Using the spin of an open shell in a 2-RDM bound: 4 electrons in 6 orbitals of CaB⁻ at 2.26 Å

CaB⁻, with its nuclei 2.26 Å apart along z. We keep 4 electrons in 6 localized ROHF/def2-SVP orbitals of the triplet, and freeze the other 22. Filled in the mean field: 1 = s(Ca). Half filled: 2 = px(B), 3 = py(B). Empty: 4 = px(Ca), 5 = py(Ca), 6 = σ*(Ca–B).

H = Σ h_pq E_pq + ½ Σ (pq|rs)(E_pq E_rs − δ_qr E_ps), where E_pq = a_p†a_q + b_p†b_q, and a and b annihilate up and down electrons. Our bounds are for this finite model, defined by these rounded integrals, with h_pq = h_qp, (pq|rs) = (qp|rs) = (rs|pq) and all others zero. All energies are in millihartree.
h11 = −533, h22 = −761, h33 = −761, h44 = −463, h55 = −463, h66 = −428, h16 = −35, h24 = 36, h35 = 36
(11|11) = 192, (11|22) = 158, (11|33) = 158, (11|44) = 200, (11|55) = 200, (11|66) = 189, (22|22) = 381, (22|33) = 344, (22|44) = 211, (22|55) = 201, (22|66) = 236, (33|33) = 381, (33|44) = 201, (33|55) = 211, (33|66) = 236, (44|44) = 238, (44|55) = 211, (44|66) = 209, (55|55) = 238, (55|66) = 209, (66|66) = 223
(12|12) = 5, (13|13) = 5, (14|14) = 41, (15|15) = 41, (16|16) = 28, (23|23) = 18, (24|24) = 25, (25|25) = 3, (26|26) = 15, (34|34) = 3, (35|35) = 25, (36|36) = 15, (45|45) = 14, (46|46) = 17, (56|56) = 17
(11|16) = −14, (11|24) = 8, (11|35) = 8, (22|16) = 27, (22|24) = −52, (22|35) = −46, (33|16) = 27, (33|24) = −46, (33|35) = −52, (44|16) = 2, (44|24) = 3, (55|16) = 2, (55|35) = 3, (66|16) = −3, (66|24) = −10, (66|35) = −10
(12|14) = 9, (12|26) = 5, (12|46) = 7, (13|15) = 9, (13|36) = 5, (13|56) = 7, (14|26) = 12, (14|46) = 10, (15|36) = 12, (15|56) = 10, (16|24) = 1, (16|35) = 1, (23|25) = −3, (23|34) = −3, (23|45) = 5, (24|35) = 20, (25|34) = 3, (25|45) = 2, (26|46) = 6, (34|45) = 2, (36|56) = 6

How cheaply can we narrow the window on the energy E of the lowest triplet, and how much comes from its spin alone? The variational 2-RDM (two-electron reduced density matrix) lower bound, or bootstrap, is a semidefinite program. Its unknowns are the one- and two-body moments (expectation values), and it minimizes ⟨H⟩ under conditions that the true state meets. The moments that it finds, the minimizer, need not be those of any state. They can be taken real, and averaged over spin rotations and the changes of orbitals' signs that leave H unchanged. For an open shell, averaging over rotations makes the program smaller but the bound weaker. We start with the sum rules ⟨N⟩ = 4, ⟨E_pq N⟩ = 4⟨E_pq⟩ and ⟨S²⟩ = 2, and with ⟨O†O⟩ ≥ 0 for every O that removes two electrons (the P condition), adds two (Q) or moves one (G). Our plan from the start is to take the state with Sz = S in place of the average over rotations. In the first step we compare that with some cheap conditions, and then we set a target for the gap. At each later step we try further conditions, going on to larger ones, up to a limit, if none gains much. We shortlist them by their results, and from that list keep the cheapest that meets the target, or else the cheapest that gains at least nine tenths as much as the best.

For orbital 1, say, α1 = a1†a1, β1 = b1†b1, α1′ = 1 − α1, n1 = E11, m1 = 2 − n1, q1 = n1 − 1, S1 is its spin, and z1 and s1 project on zero and single occupation. A configuration lists the number of electrons in each orbital. The upper bound comes from a trial state, here the lowest triplet eigenvector, at −1461.060. Its main configurations, with their weights rounded down, are 211000 96.6%, 011200 1.1%, 011020 1.1%, 011002 0.20%, 111001 0.20%, 021100 0.16%. Numbers are computed in floating point unless they are called proved. Proved bounds are rounded outwards. Unproved energies and gains can be off by 1 in their last digit, as we round them so that they add up. Working uses the printed numbers, an expectation value given without working uses the unrounded moments, and a 0 may be a small number rounded.

Step 1. P, Q and G give −1464.633, which leaves a gap of 3.573. We show a few of the moments, rounded, in units of 10⁻⁴. We mostly pick ones that differ a lot from the trial state's, or that a test below depends on.
moment | meaning | trial state | minimizer
z1 | s(Ca) empty | 287 | 349
S1·S2 | spin correlation of s(Ca) and px(B) | −9 | 176
S1·S3 | spin correlation of s(Ca) and py(B) | −9 | 176
S2·S4 | spin correlation of px(B) and px(Ca) | 0 | −94
S3·S5 | spin correlation of py(B) and py(Ca) | 0 | −94
E42 | an electron from px(B) to px(Ca) | 116 | 355
E42E53 | electrons from px(B) to px(Ca) and from py(B) to py(Ca) | −298 | −1271
Against the trial state, the minimizer changes the terms of H that move no electrons by +7.42. Among the others, it saves most on moving two electrons from px(B) and py(B) to px(Ca) and py(Ca) (−3.39), then an electron from px(B) to px(Ca) (−2.55), then an electron from py(B) to py(Ca) (−2.55).

In this step we search separately for inequalities that involve the total spin, and reserve up to two numbered tests for them, even if other kinds of test promise more. To find the other numbered tests, we scan thousands of simple inequalities at the minimizer, and pick a few that it breaks, favouring short ones with a large estimated gain.

(1) Let T = S1 + S6, the spin of s(Ca) and σ*(Ca–B), and R = S − T. They must couple to spin 1, so T·S = ½(S² + T² − R²) is 0 if T² = 0, and otherwise has these ranges: T² = ¾, −½ to 1; T² = 2, −1 to 2. So 4 T² − 3 T·S ≥ 0.
⟨T²⟩ = ⟨¾ s1 + ¾ s6 + 2 S1·S6⟩ = ¾(180) + ¾(27) + 2(3) ≈ 161
⟨T·R⟩ = ⟨S1·S2 + S1·S3 + S1·S4 + S1·S5 + S2·S6 + S3·S6 + S4·S6 + S5·S6⟩ = 176 + 176 + (−3) + (−3) + (−18) + (−18) + (−6) + (−6) = 298
With T·S = T² + T·R, ⟨4 T² − 3 T·S⟩ = ⟨T² − 3 T·R⟩ = 161 − 3(298) = −733, which is impossible. The trial state gives 162. Mixing in 733/895 ≈ 82% of the trial state would repair it, so alone it can close at most that much of the gap.

(2) While s(Ca) holds one electron, the other orbitals have spin ½ or 3/2, to make 1 in all. Then S1·S = ½(S² + S1² − (S − S1)²) is 1 or −½. So S1·S ≤ s1.
⟨S1·S⟩ = ⟨¾ s1 + S1·S2 + S1·S3 + S1·S4 + S1·S5 + S1·S6⟩ = ¾(180) + 176 + 176 + (−3) + (−3) + 3 = 484
⟨s1 − S1·S⟩ = 180 − 484 = −304, which is impossible. The trial state gives 40.

(3) The spin of px(B) can couple to s(Ca) only while that holds one electron, and S1·S2 is −¾ in a singlet and ¼ in a triplet. So S1·S2 ≤ ¼ s1.
⟨¼ s1 − S1·S2⟩ = ¼(180) − 176 = −131, which is impossible. The trial state gives 19.8.

Erdahl's T2 condition is ⟨O†O + OO†⟩ ≥ 0 for any sum O of products of a creator followed by two annihilators. The three-body terms cancel. T2′ extends T2 by letting each of its two squares add its own single annihilators, on any of the same orbitals, to O. Braces limit O to some orbitals. Three sets in braces give the orbitals for each of O's three factors. Doublet or quartet limits O to that spin. We can ask that a few orbitals have a positive reduced density matrix, with only the electron numbers and spins that the other orbitals can complete. Its higher moments are new unknowns, shared with any other condition on those orbitals.
A condition's cost is its number of Lagrange multipliers: one for an equation or inequality, and r(r + 1)/2 for each spin block with r rows, which makes 2034 for P, Q and G. Its least eigenvalue is that of its matrix at the current minimizer, in the moments' units, with a row for each distinct product of operators. Its gain is the rise in the bound when we add it and solve again. A density matrix has a row for each allowed state. Higher moments are chosen to make the least eigenvalue as large as possible, even where kept conditions share them.
Instead of averaging over rotations, we can take the member |ψ⟩ of the multiplet with Sz = S. Its up and down moments are then separate unknowns, the sum rules say that N↑ − 3, N↓ − 1 and S₊ = Σ a_p†b_p annihilate it, and each block has one change in Sz instead of one spin.
To search for good orbitals for a type of condition, we estimate the gains of many choices, solve with up to three of the most promising, and list the best. Other candidates may just take the orbitals of a numbered test. In all we solve with 17 conditions, and list 10.
condition | cost | least eigenvalue | gain
(2) alone | 1 | – | 0.517
(3) alone | 1 | – | 0.193
(1) alone | 1 | – | 0.348
(2) for every choice of orbitals | 6 | – | 0.517
density matrix of {1,2} | 14 | −66 | 0.222
density matrix of {1,2,3} | 77 | −23 | 0.513
T2′ on {1,2} | 81 | −153 | 0.153
quartet T2 on {2,3,4,5} | 300 | −75 | 0.697
T2′ on {1,6}†{1,6}{2,3,4} | 673 | −187 | 0.476
P, Q and G for Sz = S | 5772 | – | 2.993
Taking Sz = S gains most in this table, but we put a low cap on the others' cost. Adding all of T1 instead, as defined below, would gain 1.061 at a cost of 2695. As planned, we take Sz = S from now on, and the gap falls to 0.580. We set a target of 0.05.

Step 2.
moment | meaning | trial state | minimizer
m1q2 | holes in s(Ca) times excess electrons in px(B) | 21 | −17
m1q3 | holes in s(Ca) times excess electrons in py(B) | 21 | −17
α2 − β2 | spin density of px(B) | 9954 | 9920
α3 − β3 | spin density of py(B) | 9954 | 9920
E42E53 | electrons from px(B) to px(Ca) and from py(B) to py(Ca) | −298 | −546

T1 is like T2, but for products of three annihilators. The negative eigenvalues of the whole T1 matrix, over spin orbitals, add up to −215 in those units, with most weight on products of the orbitals 114 (13%), 115 (13%), 145 (6%) and 236 (6%). Those of T2 add up to −1452, led by 1†24 (3%), 1†35 (3%), 1†25 (3%) and 1†34 (3%).

(4) This tests the amplitude for moving two electrons from s(Ca) and σ*(Ca–B) to px(B) and px(Ca) with the T2 operators u = b1†a1a6, v = b1†a2a4 and w = b1†a3a5, writing (u,v) for ⟨u†v + vu†⟩.
(u,u) = ⟨α1β1′α6 + α1′β1α6′⟩ = ⟨α1′ − α1′β1′ − α1′α6 + β1′α6⟩ = 305 − 284 − 58 + 52 = 15
(v,v) = ⟨β1′α2α4 + β1α2′α4′⟩ = ⟨1 − β1′ − α2 − α4 + β1′α2 + β1′α4 + α2α4⟩ = 10000 − 340 − 9952 − 162 + 298 + 157 + 123 = 124
(w,w) = ⟨β1′α3α5 + β1α3′α5′⟩ = ⟨1 − β1′ − α3 − α5 + β1′α3 + β1′α5 + α3α5⟩ = 10000 − 340 − 9952 − 162 + 298 + 157 + 123 = 124
(u,v) = ⟨a2†a4†a6a1⟩ = −34
(u,w) = ⟨a3†a5†a6a1⟩ = −34
(v,w) = ⟨a3†a5†a4a2⟩ = 0
For O = 4u + v + w, (O,O) = 16(15) + 124 + 124 + 8(−34) + 8(−34) + 2(0) = −56, which is impossible. The trial state gives 37. So alone it can close at most 56/93 ≈ 60% of the gap.

Spin-resolved P, Q and G count only the part of O|ψ⟩ whose spin equals its Sz = M ≥ 0. With O′ = [S₊, O] and O″ = [S₊, O′], its squared norm is ⟨O†O⟩ − ⟨O′†O′⟩/(2M + 2) + ⟨O″†O″⟩/(2(2M + 2)(2M + 3)).
(5) O = 6 a1a6 + a3a5 leads to M = 0, and has O′ = a5b3 + b5a3 + 6 a6b1 + 6 b6a1 and O″ = −2 b5b3 − 12 b6b1.
⟨O†O⟩ = ⟨36 α6 − 36 α1′α6 + α3α5 + 12 a3†a5†a6a1⟩ = 36(77) − 36(58) + 123 + 12(−34) = 399
⟨O′†O′⟩ = ⟨36 α6 + 36 β6 − 36 β1′α6 − 36 α1′β6 − 72 a1†b6†b1a6 + β3α5 + α3β5 − 2 a3†b5†b3a5 − 12 a5†b3†b6a1 + 12 a5†b3†b1a6 + 12 a3†b5†b6a1 − 12 a3†b5†b1a6⟩ = 36(77) + 36(25) − 36(52) − 36(22) − 72(−8) + 24 + 116 − 2(1) − 12(6) + 12(−17) + 12(−6) − 12(21) = 1122
⟨O″†O″⟩ = ⟨144 β6 − 144 β1′β6 + 4 β3β5 + 48 b3†b5†b6b1⟩ = 144(25) − 144(25) + 4(0) + 48(0) = 0
So the part with that spin has a squared norm proportional to 12⟨O†O⟩ − 6⟨O′†O′⟩ + ⟨O″†O″⟩ = 12(399) − 6(1122) + 0 = −1944, which is impossible. The trial state gives 1751. So alone it can close at most 1944/3695 ≈ 53% of the gap.

We solve with 15 conditions, and list 11.
condition | cost | least eigenvalue | gain
(4) alone | 1 | – | 0.010
(5) alone | 1 | – | 0.008
(4) with any coefficients | 6 | −3.0 | 0.010
T2 on {1,2} | 116 | 19 | 0.000
density matrices of {1,2,4}, {1,3,5} and {2,3,5} | 348 | – | 0.120
T2′ on {3,5}†{2}{2,4,5} | 526 | −7.1 | 0.007
T2 on {3,5}†{2,4}{2,3,4} | 548 | −9.4 | 0.020
T1 on {2,3,4,5} | 620 | −11 | 0.099
spin-resolved Q | 906 | 0 | 0.000
spin-resolved P | 906 | −6.4 | 0.038
spin-resolved G | 3960 | −12 | 0.113
We keep the density matrices of {1,2,4}, {1,3,5} and {2,3,5}, and the gap falls to 0.460.

Step 3.
moment | meaning | trial state | minimizer
m1q2 | holes in s(Ca) times excess electrons in px(B) | 21 | −7
m1q3 | holes in s(Ca) times excess electrons in py(B) | 21 | −7
α2 − β2 | spin density of px(B) | 9954 | 9919
α3 − β3 | spin density of py(B) | 9954 | 9919
E42E53 | electrons from px(B) to px(Ca) and from py(B) to py(Ca) | −298 | −516

The negative eigenvalues of T1 add up to −139, led by 114 (17%), 115 (17%), 223 (8%) and 233 (8%). Those of T2 add up to −965, led by 1†34 (3%), 1†25 (3%), 5†23 (3%) and 1†35 (3%).

(6) This tests the amplitude for moving a pair from s(Ca) to py(Ca) with the T2 operators u = b1†a3b5, v = a2†a1a4, w = a5†a1a3 and x = α5a6.
(u,u) = ⟨β1′α3β5 + β1α3′β5′⟩ = ⟨1 − β1′ − α3 − β5 + β1′α3 + β1′β5 + α3β5⟩ = 122
(v,v) = ⟨α1α2′α4 + α1′α2α4′⟩ = ⟨α4 + α1′α2 − α1′α4 − α2α4⟩ = 185
(w,w) = ⟨α1α3α5′ + α1′α3′α5⟩ = ⟨α3 − α1′α3 + α1′α5 − α3α5⟩ = 9671
(x,x) = ⟨α5α6 + α5α6′⟩ = ⟨α5⟩ = 166
(u,v) = 0
(u,w) = ⟨−a5†b5†b1a1⟩ = 1056
(u,x) = 0
(v,w) = ⟨a4†a5†a3a2⟩ = −518
(v,x) = 0
(w,x) = ⟨a5†a6†a3a1⟩ = −221
For O = 16u − 5v − 2w − 2x, (O,O) = 256(122) + 25(185) + 4(9671) + 4(166) − 160(0) − 64(1056) − 64(0) + 20(−518) + 20(0) + 8(−221) = −4507, which is impossible. The trial state gives 1657. So alone it can close at most 4507/6164 ≈ 73% of the gap.

We solve with 22 conditions, and list 12. From a long list like this one we also drop some at random, but never the best of all.
condition | cost | least eigenvalue | gain
(6) alone | 1 | – | 0.077
T1 on {1,2,3} | 92 | 12 | 0.000
T2 on {1,2} | 116 | 21 | 0.000
density matrix of {1,2,5} | 116 | – | 0.002
density matrices of {1,2,3}, {1,2,5}, {1,2,6} and {1,3,4} | 464 | – | 0.002
T1 on {3,5}{2,3,4}{2,4,5} | 526 | −13 | 0.093
T1 on {2,3,4,5} | 620 | −13 | 0.094
spin-resolved Q | 906 | 0 | 0.000
spin-resolved P | 906 | −6.0 | 0.028
T1 on {1,2,3,4,5} | 2660 | −14 | 0.161
T2′ on {3,4,5}†{2,4}{2,3,4,5} | 3780 | −12 | 0.081
spin-resolved G | 3960 | −3.0 | 0.063
We keep T1 on {1,2,3,4,5}, and the gap falls to 0.299.

Step 4.
moment | meaning | trial state | minimizer
m1 | holes in s(Ca) | 616 | 641
m1q2 | holes in s(Ca) times excess electrons in px(B) | 21 | 1
α1 − β1 | spin density of s(Ca) | 3 | 26
α3 − β3 | spin density of py(B) | 9954 | 9932
E42E53 | electrons from px(B) to px(Ca) and from py(B) to py(Ca) | −298 | −407
Against the trial state, the minimizer changes the terms of H that move no electrons by +0.386. Among the others, it saves most on moving two electrons from px(B) and py(B) to px(Ca) and py(Ca) (−0.370), then an electron from s(Ca) to σ*(Ca–B) (−0.143).

The negative eigenvalues of T1 add up to −95, led by 115 (16%), 114 (16%), 236 (8%) and 145 (5%). Those of T2 add up to −729, led by 6†15 (3%), 6†14 (3%), 1†26 (3%) and 1†36 (3%).

(7) This tests the amplitude for moving a pair from s(Ca) to σ*(Ca–B) with the T2 operators u = b1†a2a6, v = b3†a4a5, w = b3†a2a3 and x = b6†a1a2.
(u,u) = ⟨β1′α2α6 + β1α2′α6′⟩ = ⟨1 − β1′ − α2 − α6 + β1′α2 + β1′α6 + α2α6⟩ = 26
(v,v) = ⟨β3′α4α5 + β3α4′α5′⟩ = ⟨β3 − β3α4 − β3α5 + α4α5⟩ = 15
(w,w) = ⟨α2α3β3′ + α2′α3′β3⟩ = ⟨β3 + α2α3 − α2β3 − α3β3⟩ = 9942
(x,x) = ⟨α1α2β6′ + α1′α2′β6⟩ = ⟨α2 − α1′α2 + α1′β6 − α2β6⟩ = 9666
(u,v) = 0
(u,w) = ⟨−a6†b3†b1a3⟩ = 236
(u,x) = ⟨a6†b6†b1a1⟩ = −468
(v,w) = ⟨a4†a5†a3a2⟩ = −407
(v,x) = 0
(w,x) = ⟨a3†b6†b3a1⟩ = −11
For O = 18u − 18v − w + x, (O,O) = 324(26) + 324(15) + 9942 + 9666 − 648(0) − 36(236) + 36(−468) + 36(−407) − 36(0) − 2(−11) = −7082, which is impossible. The trial state gives 3241. So alone it can close at most 7082/10323 ≈ 69% of the gap.

We solve with 14 conditions, and list 11.
condition | cost | least eigenvalue | gain
(7) alone | 1 | – | 0.050
(7) with any coefficients | 10 | −12 | 0.057
density matrix of {1,2,3} | 116 | – | 0.000
T1 on {2,3,4,5} | 620 | 0 | 0.000
spin-resolved P | 906 | −3.6 | 0.024
spin-resolved Q | 906 | 0.70 | 0.000
T2 on {1,2,3} | 1422 | 7.5 | 0.000
T1 on {1,2,4,5,6} | 2660 | −3.6 | 0.011
spin-resolved G | 3960 | −4.2 | 0.042
all of T1 | 8610 | −18 | 0.254
T2 on {1,2,4,6}†{3,5}{1,2,4,6} | 10368 | −18 | 0.223
The last addition has cut the gain of T1 on {2,3,4,5} from 0.094 to 0.000. We keep all of T1, and the gap falls to 0.045.

That meets the target. All three spin-resolved conditions, in place of our additions, would leave 0.444. Leaving out each addition in turn would lose 0.009, 0.000 and 0.254. So T1 on {1,2,3,4,5}, the costliest that the target can spare, could now be dropped, which would save 2660 and leave a gap of 0.045. For comparison, P, Q and G for Sz = S would leave 0.054 with all of T1 at a cost of 8610, or 0.000 with all of T2′ at a cost of 109632.

For the conditions that we kept, the Lagrange multipliers write H as a constant plus terms with nonnegative expectation values (a sum-of-squares certificate, too long to print). Rounding them and the trial state, checking in exact arithmetic and rounding the result outwards proves −1461.106 ≤ E ≤ −1461.060.
Evaluating the certificate in the trial state shows where the remaining gap is, rounded so as to add up: 0.006 in P, 0.020 in G, 0.001 in the density matrices of {1,2,4}, {1,3,5} and {2,3,5} and 0.018 in all of T1. The other conditions have under 0.001 each.